Three strictly correlated electrons in a dot of 14 squares

In the continuous plane, the density ρ is constant on unit squares, listed with their lowest corners: A (0,0) 0.1, B (0,1) 0.1, C (1,1) 0.1, D (2,1) 0.1, E (3,1) 0.1, F (0,2) 0.2, G (1,2) 0.2, H (2,2) 0.2, J (3,2) 0.2, K (0,3) 0.3, L (1,3) 0.3, M (2,3) 0.3, P (1,4) 0.3, Q (1,5) 0.5. Pairs at distance d repel with w = 1/d. V is the least mean repulsion of any plan, a joint distribution of the 3 positions with density ρ.

Bounds on V are rounded outwards (lower ones down, upper ones up). Gaps come from the printed numbers.

With ∫rρ = (5, 9.9) and ∫r²ρ = 49.40, the mean d² of a pair is at most (49.40 − 123.01/3) ≈ 8.40, which would need a fixed centre of mass. As w is falling and convex in d², V ≥ 1.035.

A plan on cell centres becomes a continuous one, with the same distances, when all particles slide together across their cells. This one gives V ≤ 1.249:
probability | cells | d² | repulsion, rounded
0.1 | AKM | 9, 13, 4 | 0.333 + 0.277 + 0.500 = 1.110
0.1 | BLQ | 5, 17, 4 | 0.447 + 0.243 + 0.500 = 1.190
0.1 | CKM | 5, 5, 4 | 0.447 + 0.447 + 0.500 = 1.394
0.1 | DLQ | 5, 17, 4 | 0.447 + 0.243 + 0.500 = 1.190
0.1 | ELQ | 8, 20, 4 | 0.354 + 0.224 + 0.500 = 1.078
0.1 | FHP | 4, 5, 5 | 0.500 + 0.447 + 0.447 = 1.394
0.1 | FMQ | 5, 10, 5 | 0.447 + 0.316 + 0.447 = 1.210
0.2 | GJP | 4, 4, 8 | 0.500 + 0.500 + 0.354 = 1.354
0.1 | HKQ | 5, 10, 5 | 0.447 + 0.316 + 0.447 = 1.210

For a lower bound, take any plan and round each coordinate up or down at random, independently and without bias, to a mesh of spacing h. That adds a variance of h²/6 on average, so if w″ ≤ κ the repulsion rises by at most κh²/6 for each pair and axis, or κh² in all. Lowering 1/d to (3c² − d²)/(2c³) for d < c makes κ = 2/c³. Whatever the plan, each cell's weight goes equally to its corners, giving node occupations m. So for any potential u on the nodes, the rounded plan costs at least the mesh bound, Σmu + min(repulsion − Σu), minimized over all their configurations. For h = 1 and c = 2.6, with an optimal u rounded:
y = 0, x = 0, 1: m = 0.025, 0.025; u = 0, 0.036
y = 1, x = 0, 1, 2, 3, 4: m = 0.05, 0.075, 0.05, 0.05, 0.025; u = 0.115, 0.193, 0.193, 0.137, 0.042
y = 2, x = 0, 1, 2, 3, 4: m = 0.075, 0.15, 0.15, 0.15, 0.075; u = 0.24, 0.376, 0.387, 0.272, 0.123
y = 3, x = 0, 1, 2, 3, 4: m = 0.125, 0.25, 0.25, 0.175, 0.05; u = 0.3, 0.48, 0.499, 0.374, 0.179
y = 4, x = 0, 1, 2, 3: m = 0.075, 0.225, 0.225, 0.075; u = 0.32, 0.455, 0.466, 0.33
y = 5, x = 1, 2: m = 0.2, 0.2; u = 0.288, 0.33
y = 6, x = 1, 2: m = 0.125, 0.125; u = 0.127, 0.135
Rounded down, Σmu is 0.9901 and the minimum is 0.0835, with particles at (1, 2), (3, 3) and (1, 5).

Finer meshes, with upper bounds from sliding plans across cells of side h (the best of which stands for V in gap/V), give
h | nodes | c | mesh bound | κh², rounded up | V ≥ | V ≤ | gap/V | time
1 | 25 | 2.6 | 1.073 | 0.114 | 0.959 | 1.249 | 24% | 0.03 s
1/2 | 77 | 2.3 | 1.134 | 0.042 | 1.092 | 1.199 | 9.0% | 0.1 s
1/3 | 157 | 2.1 | 1.159 | 0.024 | 1.135 | 1.190 | 4.6% | 0.6 s
1/4 | 265 | 2.1 | 1.161 | 0.014 | 1.147 | 1.186 | 3.3% | 2 s

Averages over the finest plan (uncertified):
one electron in | the others' centre | nearest neighbour
A, around (0.5, 0.5) | (1.7, 3.8) | 3.0
B, around (0.5, 1.5) | (1.9, 3.9) | 2.5
C, around (1.5, 1.5) | (1.6, 4.2) | 2.3
D, around (2.5, 1.5) | (1.4, 4.2) | 2.3
E, around (3.5, 1.5) | (1.4, 3.9) | 2.7
F, around (0.5, 2.5) | (2.3, 3.7) | 2.1
G, around (1.5, 2.5) | (2.0, 3.5) | 2.0
H, around (2.5, 2.5) | (1.2, 4.3) | 2.1
J, around (3.5, 2.5) | (1.2, 3.4) | 2.5
K, around (0.5, 3.5) | (2.1, 3.3) | 2.1
L, around (1.5, 3.5) | (1.8, 3.3) | 2.1
M, around (2.5, 3.5) | (1.0, 3.1) | 2.0
P, around (1.5, 4.5) | (1.9, 2.3) | 2.1
Q, around (1.5, 5.5) | (1.7, 2.7) | 2.3